Rabi-coupled bosons on the triangular lattice at filling 1

Each site of the infinite triangular lattice holds any number of bosons a and b, with n = n_a + n_b. A site has 6 neighbours.
H = −Σ_⟨ij⟩ K_ij + Σ u_i, with K_ij = a_i†a_j + b_i†b_j + h.c. and u = 30n_a(n_a − 1) + 30n_b(n_b − 1) − 4(a†b + b†a).
Bound e, the lowest energy per site at mean density ⟨n⟩ = 1.

Bounds and percentage ranges are rounded outwards (lower ends down, upper ends up). Gaps and other percentages come from the printed numbers.

Anderson's bound writes H as a sum of overlapping cluster Hamiltonians h, each at least its lowest level. Single bonds need no chemical potential here. Each h conserves N = Σ n, so small N can be diagonalized (levels at or near the minimum are rounded down, to certified floors). For the tail of large N, h is bounded by a sum of one-site floors, since ±K_ij ≤ n_i + n_j, and minimizing over the composition, with a†b + b†a ≤ n, gives u ≥ 15n² − 34n.
A bond has h = −K₁₂ + (1/6)(u₁ + u₂). On |b, b⟩, |a, b⟩, |a, a⟩, |b², 0⟩, |ab, 0⟩, |a², 0⟩ (symmetrized) it is [0, −(2/3)√2, 0, −2, 0, 0; −(2/3)√2, 0, −(2/3)√2, 0, −2, 0; 0, −(2/3)√2, 0, 0, 0, −2; −2, 0, 0, 10, −(2/3)√2, 0; 0, −2, 0, −(2/3)√2, 0, −(2/3)√2; 0, 0, −2, 0, −(2/3)√2, 10]. For N = 0…4 the lowest levels are 0, −1.667, −2.6125, −2.46, −1.201. For whole n the floor is 2.5n² − (20/3)n ≥ 5n − 40/3 on each end, so h ≥ 5N − 80/3, which is at least −1.6667 from N = 5 on. So e ≥ 3 × (−2.6125) ≥ −7.838.

Trial states bound e from above. The best Gutzwiller product of one-site states that was found has probabilities P(0), P(1), … ≈ 0.196, 0.610, 0.191, 0.003, <0.001, … with |⟨a⟩| = 0.56 and |⟨b⟩| = 0.56. From its unrounded amplitudes, on-site energy −2.372 and hopping −3.772 give e ≤ −6.144. Products of clusters of 2 sites, holding 1/6 of the bonds, give −6.164. Those of 3 sites, holding 1/3 of the bonds, give −6.187.

In the table, a cluster's bonds first have equal weights within a class, each with its share of its ends. Then each u, n and bond gets its own weight. The chemical potential is optimized for every entry. Sectors up to the listed N are certified one by one, on symmetric states, which hold the lowest level by Perron–Frobenius. Gaps from the reweighted bounds to −6.187 are relative to T = 3.81, the size of the hopping energy in the cluster product.
clusters | sites | N ≤ | states in the largest sector | e ≥ (equal) | e ≥ (reweighted) | gap | seconds
bonds | 2 | 18 | 670 | −7.838 | −7.838 | 43% | 0.3
pairs of adjacent bonds | 3 | 8 | 671 | −7.171 | −7.146 | 25% | 0.2
triangles | 3 | 8 | 242 | −7.104 | −7.104 | 24% | 0.07
two triangles on one bond | 4 | 10 | 5408 | −6.853 | −6.843 | 17% | 0.8

Once averaged over the lattice's symmetries, a state has the same ⟨n⟩, ⟨u⟩ and ⟨K⟩ throughout each class, and reweighting exploits that. The optimum of the equally weighted two triangles on one bond has these uncertified averages:
part | averages | its best share of the class's u or K
α: 2 sites of degree 2 | ⟨n⟩ = 1.00, ⟨u⟩ = −2.55 | 0.29
β: 2 sites of degree 3 | ⟨n⟩ = 1.00, ⟨u⟩ = −2.42 | 0.71
4 bonds α–β | ⟨K⟩ = 1.47 | 0.71
1 bond β–β | ⟨K⟩ = 1.45 | 0.29
After reweighting, ⟨u⟩ = −2.46 on sites and ⟨K⟩ = 1.46 on bonds. Leaving the weights of n, of u or of the bonds unoptimized gives −6.843, −6.852 or −6.850. With all weights free, also making equivalent sites agree on every P(n) up to n = 4 gives −6.838. At the reweighted optimum (−6.843) the 4-site cluster has N = 4, and P(n) ≈ 0.184, 0.634, 0.180, 0.002, <0.001, … on a site of degree 3, against 0.196, 0.611, 0.191, 0.002, <0.001, … in the cluster product. Thus −6.838 ≤ e ≤ −6.187, and the Gutzwiller bound is too high by 1.1% to 19% of T.

With the hopping scaled by s, using reweighted two triangles on one bond:
s | e ≥ | Gutzwiller e ≤
1/4 | −4.198 | −4.000
1/2 | −4.853 | −4.449
3/4 | −5.787 | −5.239
5/4 | −7.967 | −7.117
3/2 | −9.139 | −8.141
2 | −11.586 | −10.311
As e is concave in s, the true hopping energy at s = 1 is at least (−11.586 + 6.187)/1 = −5.399 and at most (−6.187 + 4.853)/0.5 = −2.668.